Bounds on ground-state correlations in the spinless model with two repulsions on the trimerized chain at n = 1/2

Spinless fermions move on an infinite one-dimensional lattice with sites A, B and C in each cell. Each cell's bonds, with the far end's cell offset in brackets, are of four types:
  α (in trimers): A–B, B–C, with t = 1, V = 1
  β (between trimers): C–A(1), with t = 0.5, V = 0.5
  γ (farther pairs): A–C, with t = 0, V = 0.5
  δ (farther pairs): B–A(1), C–B(1), with t = 0, V = 0.5
Each site has four bonds.

  H = Σ_bonds [−t T_ij + V q_i q_j],

with T_ij = c†_i c_j + h.c. and q_i = n_i − ½. There are n = 1/2 fermions per site, or 3/2 per cell, and e is the ground-state energy per site. What can be proved about ⟨q(A0) q(C0)⟩ and ⟨T(C0,A1)⟩ and about other local means, in any ground state averaged over the translations and point symmetries of H? Sites are named by position, so B1 is site B of cell 1.

Bounds and proved ranges are rounded outwards (lower ends down, upper ends up), and a tiny safety margin can shift even round values. Percentages and ratios come from the printed numbers.

Averaging also over the particle–hole symmetry changes none of the means bounded here. The state's expectation values (moments) have the given density, and obey four more kinds of constraint. Minimizing and maximizing a mean over all symmetric moments that do so is a semidefinite program, whose dual certifies the range.

Positivity: ⟨O†O⟩ ≥ 0 for every O on one bond, and for all linear combinations of the following. Operators are taken from windows: those of radius 0 to 4, counted in bonds, around the sites B0 A1 hold 2, 7, 11, 15 and 19 sites. The largest supplies c_i. That of radius 2 supplies n_i; c†_i c_j; c_i c_j; q_i c_j; q_i c_l. Here a pair i, j is a bond; l is two bonds from i. Adjoints are included. Positivity is also imposed for all O on the sites A0 B0 C0 A1 B1 C1. These involve 587 moments and give e ≥ −0.63574.

Energy: a ground state lies below every trial state. Uncorrelated sites, filled at random, have energy 0. A Hartree–Fock state with about equal densities on equivalent sites gives e ≤ −0.62982. Matrix-product states of bond dimension 16, 40 and 100 give e ≤ −0.63276, −0.63284 and −0.63285. So the moments' energy is held below −0.63285.

Stationarity: ⟨[H, O]⟩ = 0 for every number-conserving O. A search among O of low degree gave 21 independent equations with no new moments, raising the bound to −0.63567.

Stability: the state is a ground state of H − μN for some chemical potential μ, so ⟨O†[H − μN, O]⟩ ≥ 0. This is imposed for linear combinations of one-site operators from the window of radius 2. Particle–hole symmetry allows μ = 0, so they may add or remove particles. For Hermitian O it is the sum rule ⟨[O, [H, O]]⟩ ≥ 0:
  O = q(A1) gives ⟨T(A1,B1)⟩ + 0.5⟨T(C0,A1)⟩ ≥ 0.

The table has the proved ranges as constraints are added, and then as some are weakened again.
constraints | ⟨q(A0) q(C0)⟩ | ⟨T(C0,A1)⟩ | seconds
single bonds and energy | −0.2500 to 0.2500 | −1.0000 to 1.0000 | <0.1
positivity and energy | −0.0173 to 0.0318 | 0.4354 to 0.5677 | 2
+ stationarity | 0.0037 to 0.0108 | 0.4812 to 0.5124 | 2
+ stability | 0.0038 to 0.0108 | 0.4812 to 0.5124 | 2
no energy ceiling | 0.0013 to 0.0165 | 0.3629 to 0.5144 | 2
no energy ceiling and no stability | −0.2445 to 0.2500 | −0.7904 to 0.7881 | 1
For ⟨q(A0) q(C0)⟩, stationarity narrows the range by 86%, and stability then narrows it by 1.4%. With no ceiling it is 2.2 times as wide, and there stability cuts 97% of the range. For ⟨T(C0,A1)⟩, stationarity narrows the range by 76%. With no ceiling it is 4.9 times as wide, and there stability cuts 90% of the range.

With all constraints, the proved ranges are these, beside uncertified values.
mean | bonds apart | proved range | best trial state | mean field
⟨T(C0,A1)⟩ | 1 | 0.4812 to 0.5124 | 0.4930 | 0.4932
⟨T(A0,B0)⟩ | 1 | 0.676 to 0.687 | 0.684 | 0.688
⟨T(A0,A1)⟩ | 2 | −0.281 to −0.249 | −0.264 | −0.270
⟨T(B0,B1)⟩ | 2 | −0.104 to −0.086 | −0.094 | −0.096
⟨q(A0) q(C0)⟩ | 1 | 0.0038 to 0.0108 | 0.0084 | 0.0000
⟨q(A0) q(B0)⟩ | 1 | −0.1265 to −0.1227 | −0.1251 | −0.1183
⟨q(C0) q(A1)⟩ | 1 | −0.080 to −0.058 | −0.067 | −0.061
⟨q(B0) q(A1)⟩ | 1 | −0.0078 to 0.0001 | −0.0041 | 0.0000
⟨q(A0) q(A1)⟩ | 2 | −0.036 to −0.006 | −0.017 | −0.018
⟨q(B0) q(B1)⟩ | 2 | −0.001 to 0.010 | 0.005 | −0.002
⟨q(A0) q(B1)⟩ | 2 | −0.006 to 0.009 | 0.001 | 0.000
⟨q(C0) q(A2)⟩ | 2 | −0.026 to 0.034 | 0.003 | 0.000

The ranges prove, for instance, ⟨T(A0,B0)⟩ > ⟨T(C0,A1)⟩, ⟨q(A0) q(C0)⟩ > ⟨q(A0) q(B0)⟩, ⟨q(A0) q(C0)⟩ > ⟨q(C0) q(A1)⟩ and ⟨q(A0) q(C0)⟩ > ⟨q(B0) q(A1)⟩. They exclude the mean-field value of ⟨T(A0,B0)⟩, ⟨q(A0) q(C0)⟩, ⟨q(A0) q(B0)⟩ and ⟨q(B0) q(B1)⟩. The energy itself is known to 0.45% of the 0.63285 gained over the uncorrelated sites: −0.63567 ≤ e ≤ −0.63285.